At which order in the interaction does each density-matrix bound fail? HSeOH with its H1–O–Se–H2 dihedral at 150°, (6e, 6o)

The model geometry is C1, with these bond lengths in Å: Se–O 1.81; O–H1 0.97; Se–H2 1.48. Angles: H1–O–Se 106°, H2–Se–O 97°. Dihedral: H1–O–Se–H2 −91°. From there the two halves turn rigidly about Se–O, until the dihedral H1–O–Se–H2 is 150°. H is the Coulomb Hamiltonian of 6 electrons in the 6 active orbitals of a singlet CASSCF/cc-pVDZ solution, with 19 inner orbitals kept full. The orbitals listed are the canonical Hartree–Fock orbitals of this H. This finite model is defined by its integrals in double precision, and its lower bounds say nothing about the continuum.

Orbitals (main atomic weights):
1: σ(O–H1); O 2p 63%, H1 1s 25%
2: σ(Se–O); O 2p 63%, Se 4p 30%
3: σ(Se–H2); Se 4p 53%, H2 1s 40%
4: σ*(Se–H2); H2 1s 46%, Se 4p 44%
5: σ*(Se–O); Se 4p 48%, O 2p 25%, non-valence 11%
6: σ*(O–H1); H1 1s 59%, O 2p 23%, non-valence 11%

The determinant Φ with occupations |222000⟩ lies at −2475.7973 hartree. E is H's lowest singlet eigenvalue, in millihartree (mEh) from there, and −E will be called the correlation energy. Now let F be Φ's Fock operator and H(λ) = F + λ(H − F), with integrals again in double precision. E(λ) is its lowest singlet eigenvalue minus ⟨Φ|H(λ)|Φ⟩. How do the lower bounds on E(λ)/λ² depend on λ?

Energy bounds are rounded outwards (lower ones down, upper ones up). The gaps and percentages that follow come from the printed numbers.

⟨H⟩ is linear in the one- and two-electron density matrices (the moments), so its minimum under conditions that every state obeys is a lower bound, here certified in interval arithmetic. The minimizing moments are called the optimum. With annihilators a, occupations n = a†a and their total N, ⟨B†B⟩ ≥ 0 for any linear combination B of monomials aa (D), a†a† (Q) or a†a (G). For aaa (T1) or a†aa (T2), the three-electron terms cancel in ⟨B†B + BB†⟩ ≥ 0. The moments are spin-invariant, and obey the sum rules ⟨X(N − 6)⟩ = ⟨XS_z⟩ = 0 for X = 1 or a†a.

The orbital energies are −804, −612, −551, 387, 421, 741 mEh. As λ → 0, E/λ² tends to the MP2 energy. In it, moving electrons i,j → a,b gives −c(x² + y² − xy)/Δ, with the repulsion integrals x = (i,a|j,b) and y = (i,b|j,a), the rise Δ in orbital energies, and c = 1, 2 or 4 orderings of the indices. The largest terms are:
2,2 → 5,5: (2,5|2,5) = 161, so −161²/2066 = −12.5
1,2 → 5,6: (1,5|2,6) = 3 and (1,6|2,5) = 88, so −4×(3² + 88² − 3×88)/2578 = −11.6
1,1 → 6,6: (1,6|1,6) = 182, so −182²/3090 = −10.7
3,3 → 4,4: (3,4|3,4) = 123, so −123²/1876 = −8.1
1,2 → 6,6: (1,6|2,6) = 53, so −2×53²/2898 = −1.9
3,3 → 4,5: (3,4|3,5) = 35, so −2×35²/1910 = −1.3
1,2 → 5,5: (1,5|2,5) = −37, so −2×37²/2258 = −1.2
From unrounded integrals, all terms add up to −57.33 (uncertified).

Bounds on E/λ², from above by the numerically exact full-CI state Ψ, with each gap as a share of that correlation energy. Pauli caps each spin orbital at one electron, and – was not solved.
λ | weight of Φ | upper | D+Pauli | DQ | DG | DQG | DQG+T1 | DQG+T1+T2
1/32 | 0.99998 | −57.7566 | −30203 (52194%) | −203.6 (253%) | −60.00 (3.9%) | −58.988 (2.1%) | −57.8062 (0.086%) | –
1/16 | 0.99990 | −58.1912 | −15451 (26452%) | −202.7 (248%) | −60.46 (3.9%) | −59.444 (2.2%) | −58.2412 (0.086%) | –
1/8 | 0.9996 | −59.0828 | −8084 (13582%) | −200.8 (240%) | −61.42 (4.0%) | −60.383 (2.2%) | −59.1367 (0.091%) | −59.0831 (0.00051%)
1/4 | 0.9983 | −60.9627 | −4425 (7159%) | −197.3 (224%) | −63.45 (4.1%) | −62.381 (2.3%) | −61.0384 (0.12%) | −60.9648 (0.0034%)
1/2 | 0.9920 | −65.1773 | −2620 (3920%) | −191.9 (194%) | −68.09 (4.5%) | −66.936 (2.7%) | −65.3613 (0.28%) | −65.1939 (0.025%)
1 | 0.955 | −76.2567 | −1717 (2152%) | −209.8 (175%) | −80.57 (5.7%) | −79.27 (4.0%) | −76.947 (0.91%) | −76.4020 (0.19%)
2 | 0.528 | −127.454 | −1314 (931%) | −856 (572%) | −135.90 (6.6%) | −134.37 (5.4%) | −129.195 (1.4%) | −128.312 (0.67%)
−1/2 | 0.9951 | −51.3160 | −2936 (5621%) | −222.6 (334%) | −53.299 (3.9%) | −52.427 (2.2%) | −51.4805 (0.32%) | −51.3184 (0.0047%)
−1 | 0.984 | −46.4872 | −1993 (4187%) | −246.1 (429%) | −48.469 (4.3%) | −47.697 (2.6%) | −46.879 (0.84%) | −46.4992 (0.026%)
seconds at λ = 1 | – | – | 0.04 | 0.05 | 0.08 | 0.1 | 0.2 | 1.9

If a gap in E goes as λᵖ, then doubling λ multiplies the gap in E/λ² by 2ᵖ⁻².
conditions | λ | p
D+Pauli | 1/32 to 1/16 | 2 + log₂(15392.8088/30145.2434) = 1.0
DQ | 1/32 to 1/16 | 2 + log₂(144.5088/145.8434) = 2.0
DG | 1/32 to 1/16 | 2 + log₂(2.2688/2.2434) = 2.0
DQG | 1/32 to 1/16 | 2 + log₂(1.2528/1.2314) = 2.0
DQG+T1 | 1/32 to 1/16 | 2 + log₂(0.0500/0.0496) = 2.0
DQG+T1+T2 | 1/4 to 1/2 | 2 + log₂(0.0166/0.0021) = 5.0
To judge by these couplings: D+Pauli fails already at first order; DQ, DG, DQG and DQG+T1 get the second-order (MP2) term wrong; DQG+T1+T2 has an error that falls much faster than λ².

An eigenvalue is the least value of a condition's mean square over B with coefficients of norm 1. These are uncertified, like the moments below (– if above −10⁻⁵).
λ | 1/8 | 1/4 | 1/2 | 1 | 2 | −1/2 | −1
G at the DQ optimum | −0.0058 | −0.022 | −0.076 | −0.28 | −2.0 | −0.10 | −0.39
T1 at the DQG optimum | −0.00003 | −0.00013 | −0.00060 | −0.0038 | −0.051 | −0.00029 | −0.0010
T2 at the DQG optimum | −0.00004 | −0.00018 | −0.00086 | −0.0056 | −0.079 | −0.00044 | −0.0016

At λ = 1/4, the DQ optimum violates G, for example on orbitals 3 [σ(Se–H2)] and 4 [σ*(Se–H2)]. Take B₁ = a†₄↓a₃↓ and B₂ = a†₃↑a₄↑.
rounded mean of | Ψ | DQ
B₁†B₁ = n₃↓(1−n₄↓) = n₃↓ − n₃↓n₄↓ | 0.999 | 0.996
B₂†B₂ = (1−n₃↑)n₄↑ = n₄↑ − n₃↑n₄↑ | 0.000 | −0.001
B₁†B₂ = a†₃↓a₄↓a†₃↑a₄↑ = a†₃↑a†₃↓a₄↓a₄↑ | −0.018 | −0.051
The last column's −0.001 for B₂ is already impossible, and the cross term makes it worse. For B = B₁ + 12B₂, ⟨B†B⟩ = 0.996 − 144×0.001 − 24×0.051 = −0.372, against 0.567 in Ψ.

At λ = 1/4, the DQG optimum violates T1, for example on orbitals 1 [σ(O–H1)], 2 [σ(Se–O)], 3 [σ(Se–H2)], 5 [σ*(Se–O)] and 6 [σ*(O–H1)]. Take B₁ = a₆↓a₂↑a₁↑, B₂ = a₅↑a₂↓a₂↑ and B₃ = a₅↑a₃↓a₂↑ (braces are anticommutators).
rounded mean of | Ψ | DQG
{B₁†, B₁} = n₁↑n₂↑n₆↓ + (1−n₁↑)(1−n₂↑)(1−n₆↓) = 1 − n₁↑ − n₂↑ − n₆↓ + n₁↑n₂↑ + n₁↑n₆↓ + n₂↑n₆↓ | 0.000168 | 0.000129
{B₂†, B₂} = n₂↑n₂↓n₅↑ + (1−n₂↑)(1−n₂↓)(1−n₅↑) | 0.000117 | 0.000096
{B₃†, B₃} = n₂↑n₃↓n₅↑ + (1−n₂↑)(1−n₃↓)(1−n₅↑) | 0.000074 | 0.000032
{B₁†, B₂} = −[n₂↑ + (1−n₂↑)]a†₁↑a†₆↓a₅↑a₂↓ = −a†₁↑a†₆↓a₅↑a₂↓ | −0.000054 | −0.000098
{B₁†, B₃} = −[n₂↑ + (1−n₂↑)]a†₁↑a†₆↓a₅↑a₃↓ = −a†₁↑a†₆↓a₅↑a₃↓ | −0.000014 | 0.000019
{B₂†, B₃} = [n₂↑n₅↑ − (1−n₂↑)(1−n₅↑)]a†₂↓a₃↓ = −(1 − n₂↑ − n₅↑)a†₂↓a₃↓ | 0.000018 | 0.000055
For B = B₁ + B₂ − B₃, the last column gives ⟨B†B + BB†⟩ = 0.000129 + 0.000096 + 0.000032 − 2×0.000098 − 2×0.000019 − 2×0.000055 = −0.000087, against 0.000243 in Ψ.

At λ = 1/4, the DQG optimum violates T2, for example on orbitals 1 [σ(O–H1)], 2 [σ(Se–O)], 5 [σ*(Se–O)] and 6 [σ*(O–H1)]. Take B₁ = a†₅↓a₆↑a₂↑, B₂ = a†₁↓a₂↑a₁↑ and B₃ = a†₅↓a₆↑a₁↑.
rounded mean of | Ψ | DQG
{B₁†, B₁} = n₂↑(1−n₅↓)n₆↑ + (1−n₂↑)n₅↓(1−n₆↑) = n₅↓ − n₂↑n₅↓ + n₂↑n₆↑ − n₅↓n₆↑ | 0.000795 | 0.000715
{B₂†, B₂} = n₁↑(1−n₁↓)n₂↑ + (1−n₁↑)n₁↓(1−n₂↑) | 0.000177 | 0.000149
{B₃†, B₃} = n₁↑(1−n₅↓)n₆↑ + (1−n₁↑)n₅↓(1−n₆↑) | 0.000093 | 0.000071
{B₁†, B₂} = −[n₂↑ + (1−n₂↑)]a†₁↓a†₆↑a₅↓a₁↑ = −a†₁↓a†₆↑a₅↓a₁↑ | −0.000075 | −0.000061
{B₁†, B₃} = [(1−n₅↓)n₆↑ − n₅↓(1−n₆↑)]a†₂↑a₁↑ = −(n₅↓ − n₆↑)a†₂↑a₁↑ | −0.000223 | −0.000201
{B₂†, B₃} = [n₁↑ + (1−n₁↑)]a†₂↑a†₅↓a₆↑a₁↓ = a†₂↑a†₅↓a₆↑a₁↓ | 0.000054 | 0.000098
For B = B₁ − B₂ + 3B₃, the last column gives ⟨B†B + BB†⟩ = 0.000715 + 0.000149 + 9×0.000071 + 2×0.000061 − 6×0.000201 − 6×0.000098 = −0.000169, against 0.000297 in Ψ.

At λ = 2, the DQ optimum violates G, for example on orbitals 1 [σ(O–H1)], 3 [σ(Se–H2)], 5 [σ*(Se–O)] and 6 [σ*(O–H1)]. Take B₁ = a†₆↑a₅↓ and B₂ = a†₁↑a₃↓.
rounded mean of | Ψ | DQ
B₁†B₁ = n₅↓(1−n₆↑) = n₅↓ − n₅↓n₆↑ | 0.173 | 0.158
B₂†B₂ = (1−n₁↑)n₃↓ = n₃↓ − n₁↑n₃↓ | 0.103 | 0.149
B₁†B₂ = a†₅↓a₆↑a†₁↑a₃↓ = a†₁↑a†₅↓a₆↑a₃↓ | −0.008 | 0.694
In the last column the cross term's size exceeds the Cauchy–Schwarz limit √(0.158×0.149) = 0.153. For B = B₁ − B₂, ⟨B†B⟩ = 0.158 + 0.149 − 2×0.694 = −1.081, against 0.292 in Ψ.

At λ = −1, the DG optimum violates Q, for example on orbitals 1 [σ(O–H1)], 2 [σ(Se–O)], 5 [σ*(Se–O)] and 6 [σ*(O–H1)]. Take B₁ = a†₆↑a†₆↓, B₂ = a†₅↑a†₅↓, B₃ = a†₂↑a†₂↓ and B₄ = a†₁↑a†₁↓.
rounded mean of | Ψ | DG
B₁†B₁ = (1−n₆↑)(1−n₆↓) = 1 − n₆↑ − n₆↓ + n₆↑n₆↓ | 0.9921 | 0.9921
B₂†B₂ = (1−n₅↑)(1−n₅↓) = 1 − n₅↑ − n₅↓ + n₅↑n₅↓ | 0.9900 | 0.9905
B₃†B₃ = (1−n₂↑)(1−n₂↓) = 1 − n₂↑ − n₂↓ + n₂↑n₂↓ | 0.0045 | 0.0042
B₄†B₄ = (1−n₁↑)(1−n₁↓) = 1 − n₁↑ − n₁↓ + n₁↑n₁↓ | 0.0026 | 0.0030
B₁†B₂ = a₆↓a₆↑a†₅↑a†₅↓ = a†₅↑a†₅↓a₆↓a₆↑ | 0.0007 | 0.0023
B₁†B₃ = a₆↓a₆↑a†₂↑a†₂↓ = a†₂↑a†₂↓a₆↓a₆↑ | 0.0101 | 0.0225
B₁†B₄ = a₆↓a₆↑a†₁↑a†₁↓ = a†₁↑a†₁↓a₆↓a₆↑ | 0.0464 | 0.0494
B₂†B₃ = a₅↓a₅↑a†₂↑a†₂↓ = a†₂↑a†₂↓a₅↓a₅↑ | 0.0604 | 0.0640
B₂†B₄ = a₅↓a₅↑a†₁↑a†₁↓ = a†₁↑a†₁↓a₅↓a₅↑ | 0.0092 | 0.0216
B₃†B₄ = a₂↓a₂↑a†₁↑a†₁↓ = a†₁↑a†₁↓a₂↓a₂↑ | 0.0008 | 0.0003
For B = B₁ + B₂ − 10B₃ − 9B₄, the last column gives ⟨B†B⟩ = 0.9921 + 0.9905 + 100×0.0042 + 81×0.0030 + 2×0.0023 − 20×0.0225 − 18×0.0494 − 20×0.0640 − 18×0.0216 + 180×0.0003 = −0.3038, against 0.3773 in Ψ.

The DQ gap is 31 times the DG gap with repulsion (λ = 1), and 101 times it with attraction (λ = −1).